Flux 0 or π in the Hubbard model on a chain with four-rings and six sites per cell

Spin-½ electrons move on an infinite one-dimensional lattice with sites A, B, C, D, E and F in each cell. Each cell's bonds, with the far end's cell offset in brackets, are of three types:
  α: A–B, A–E, B–C, C–E
  β: B–D, B–F, D–E, E–F
  γ: F–D(1)
Coordination numbers are 2 for A and C, 4 for B and E, and 3 for D and F.

  H = −Σ_bonds t T_ij + Σ_sites U d_i,

with T_ij = Σ_σ (c†_iσ c_jσ + h.c.), n_i = n_i↑ + n_i↓ and d_i = n_i↑ n_i↓. Here t = 1 and U = 4. In a second model t has the opposite sign on A–B and C–E, in every cell. Which has the lower ground-state energy per site e, at n = 1/6, 1/3, 2/3, 5/6 and 1 electrons per site?

Bounds are rounded outwards (lower ones down, upper ones up). Gaps come from the printed numbers.

Only the product of signs around a ring matters. The mean diagonal element of the k-th power of the matrix −t_ij sums closed walks of k steps. For k = 2 to 6 it is 3, 0, 73/3, 0 and 211 in the first model, and 3, 0, 41/3, 0 and 67 in the second, so rings of four sites tell them apart.

Lower bounds come from Anderson's argument. In a symmetry-averaged state equivalent terms have equal means, so one cell of H − μ Σ n_i has the same mean as any cluster operator h with the same total coefficient for each type of term. That mean is at least the lowest level of h over all particle numbers. The equivalent sites are A ~ C, B ~ E and D ~ F. In the second model the symmetries may change signs of c, so within a type a hopping on a reversed bond counts with a minus sign. The coefficients are optimized on the sites A0 B0 F0 D1, and then on F0 A1 B1 C1 D1 E1 F1 D2, there with T_ij and S_i·S_j allowed on further pairs (S_i the spin at i), in 3 s a point. Sites are named by position, so B1 is site B of cell 1. Upper bounds are from matrix-product states of bond dimension up to 56. The gap between the two is given relative to the energy that the upper bound gains over uncorrelated sites, filled at random so as to minimize just the on-site terms. These have energy 0.

For the first model at n = 2/3, with sites numbered from 1 as listed, the coefficients on four sites, at μ = −0.32, round to
  h = −4 T_12 − 4 T_23 − T_34 + 8 d_1 + 8 d_2 + 8.03 d_3 − 0.03 d_4 + 0.64 n_1 + 0.64 n_2 + 0.52 n_3 + 0.12 n_4.
With 0, 1, 2, … electrons the lowest levels are about 0.00, −5.10, −8.096, −8.101, −8.106, −5.38, 1.45, 13.55, 27.84. The proved minimum gives e ≥ [−8.1058 − 0.32 × 4]/6 = −1.5643. A separate certificate, not shown, has less rounded coefficients, and its own minimum over all particle numbers gives −1.5633.

The table's other lower bounds, including all those on 8 sites, come from separate certificates that are not shown. Unless stated otherwise, what follows uses the better lower bound in each row.
n | model | lower bound, 4 sites | lower bound, 8 sites | upper bound | gap
1/6 | first | −0.5236 | −0.5096 | −0.4955 | 2.8%
1/6 | second | −0.5236 | −0.4054 | −0.3865 | 4.9%
1/3 | first | −0.9957 | −0.8954 | −0.8884 | 0.79%
1/3 | second | −0.9957 | −0.7296 | −0.7099 | 2.8%
2/3 | first | −1.5633 | −0.9226 | −0.9016 | 2.3%
2/3 | second | −1.5633 | −1.0915 | −1.0614 | 2.8%
5/6 | first | −1.5090 | −0.8170 | −0.7850 | 4.1%
5/6 | second | −1.5090 | −1.0006 | −0.9525 | 5.0%
1 | first | −1.3312 | −0.6684 | −0.6460 | 3.5%
1 | second | −1.3312 | −0.8111 | −0.7734 | 4.9%

The second energy minus the first lies, at
  n = 1/6: between −0.4054 + 0.4955 = 0.0901 and −0.3865 + 0.5096 = 0.1231, so the first model is lower.
  n = 1/3: between −0.7296 + 0.8884 = 0.1588 and −0.7099 + 0.8954 = 0.1855, so the first model is lower.
  n = 2/3: between −1.0915 + 0.9016 = −0.1899 and −1.0614 + 0.9226 = −0.1388, so the second model is lower.
  n = 5/6: between −1.0006 + 0.7850 = −0.2156 and −0.9525 + 0.8170 = −0.1355, so the second model is lower.
  n = 1: between −0.8111 + 0.6460 = −0.1651 and −0.7734 + 0.6684 = −0.105, so the second model is lower.
The 4-site bound has no ring in it, so it cannot tell the models apart. By continuity the two energies cross between n = 1/3 and 2/3.